22 + 3 unequal charges on the sphere S² with the logarithmic repulsion −ln r

25 classical particles lie on the unit sphere in ℝ³: 22 of kind A with charge q = 1 and 3 of kind B with charge q = 6. A pair at chord distance r has the energy qq′ times −ln r. Enclose the lowest total energy E₀.

Bounds are rounded outwards (lower ones down, upper ones up). Unless stated otherwise, gaps come from the printed bounds, and shares of the gap are rounded so that they add up.

With t = x·y = 1 − r²/2, two unit charges have f(t) = −½ ln(2 − 2t). The zonal polynomials of S² are P₁ = t, P₂ = (3t² − 1)/2, P₃ = (5t³ − 3t)/2, P₄ = (35t⁴ − 30t² + 3)/8, … By the addition theorem, Σ_ij z_i z_j P_k(t_ij) ≥ 0 for any weights z.

First take z = q. Then any h = Σ c_k P_k ≤ f with c₁, c₂, … ≥ 0 gives E₀ ≥ [1600c₀ − 130h(1)]/2, as Σq = 40 and Σq² = 130. That is the Delsarte–Yudin problem for M = 160/13 ≈ 12.308 equal particles. If their low multipoles vanished, a particle's partners would have Σ t^j = M⟨t^j⟩ − 1, with the uniform average ⟨t^j⟩, that is −1, 3.1026, −1, 1.4615, −1, 0.7582, … The best h of degree m touches f at the nodes t of their Gauss or Radau rule, with weights w, and proves 65 Σ w f. The table uses the unrounded t and w.
m | t (w) | f(t) | lower bound
1 | −0.088 (11.31) | −0.3889 | −285.9
2 | −1 (2.75), 0.204 (8.56) | −0.6931, −0.2325 | −253.2
3 | −0.638 (5.3), 0.397 (6) | −0.5932, −0.09373 | −241.2
4 | −1 (1.05), −0.438 (5.18), 0.457 (5.07) | −0.6931, −0.5280, −0.04118 | −238.9
5 | −0.957 (1.3), −0.411 (5), 0.461 (5) | −0.6822, −0.5188, −0.03753 | −238.8

A single h touches f at the same t for all pairs, whatever their charges. Instead give pairs of the kinds a and b their own h_ab = c_ab + Σ G_k[a, b] P_k ≤ f. If the matrices G_k are positive semidefinite, each multipole term T_k = ½ Σ_ij q_i q_j G_k[a_i, a_j] P_k(t_ij) is nonnegative, and E is a constant plus Σ_pairs qq′(f − h_ab) + Σ T_k. A certificate of degree 4, checked in interval arithmetic, is
h_AA = −0.23005 + 0.6699 P₁ + 0.2984 P₂ + 0.1511 P₃ + 0.0595 P₄
h_AB = −0.24605 + 0.6061 P₁ + 0.2149 P₂ + 0.0699 P₃ + 0.014 P₄
h_BB = −0.27045 + 0.5484 P₁ + 0.1548 P₂ + 0.0324 P₃ + 0.0033 P₄
The G_k pass an exact positivity test, with determinants 1.6×10⁻⁵, 1.0×10⁻⁵, 9.6×10⁻⁶, 3.5×10⁻⁷. The constant is qq′c_ab for each pair, less ½q² Σ_k G_k[a, a] for each particle:
E₀ ≥ 231 × (−0.23005) + 396 × (−0.24605) + 108 × (−0.27045) − 11 × 1.1789 − 54 × 0.7389 = −232.65445.

Semidefinite programs give the best certificates. The middle columns are the dual optimum's nearest shell with at least 0.05 partners, as t (partners), and are uncertified.
degree | A around A | A around B | B around B | lower bound | seconds
1 | 0.034 (21) | −0.109 (22) | −0.272 (2) | −284.2 | 0.05
2 | 0.371 (16.96) | 0.163 (15.14) | −0.094 (2) | −250.4 | 0.1
4 | 0.701 (8.8) | 0.323 (11.74) | −0.001 (1.39) | −232.61 | 0.2
6 | 0.782 (5.97) | 0.431 (8.54) | −0.003 (1.46) | −229.25 | 0.2
8 | 0.821 (4.45) | 0.462 (7.72) | 0.008 (1.31) | −228.357 | 0.3
13 | 0.823 (4.16) | 0.482 (7.49) | 0.034 (0.89) | −228.2354 | 0.6
22 | 0.824 (4.09) | 0.483 (7.75) | 0.034 (0.73) | −228.2329 | 1.1

The best of 800 numerical descents (point group C2v) has its nearest pairs in these ranges (up to four in a row).
pairs | t (partners) | energy of all such pairs
A around A | 0.87 to 0.79 (3.73), 0.53 to 0.29 (4.55), 0.01 to −0.11 (2.73), −0.19 to −0.25 (1.45) | −55.8066
A around B | 0.52 to 0.41 (9.33), 0.07 to −0.05 (6), −0.45 to −0.48 (2.67), −0.58 (1.33) | −113.0256
B around B | −0.49 to −0.51 (2) | −59.3231
So −228.2329 ≤ E₀ ≤ −228.1553. Relative to the correlation energy (the 86.19 saved over random positions), the gap is 12% with a single h of degree 5, and with matrices 65% at degree 1, 26% at 2, 5.2% at 4, 1.3% at 6, 0.23% at 8, 0.093% at 13 and 0.090% at 22.

From unrounded values, the last gap comes from f − h on AA pairs (24%), f − h on AB pairs (21%), T₁₀ (10%), T₆ (10%) and other terms, each no larger (35% in all). In the degree-22 certificate, the top eigenvectors of G₁, G₂, …, times the charges, weight a B 5.23, 3.85, 2.15, 0.49, −0.8, −1.42, −1.25 times as much as an A, against the charge ratio 6.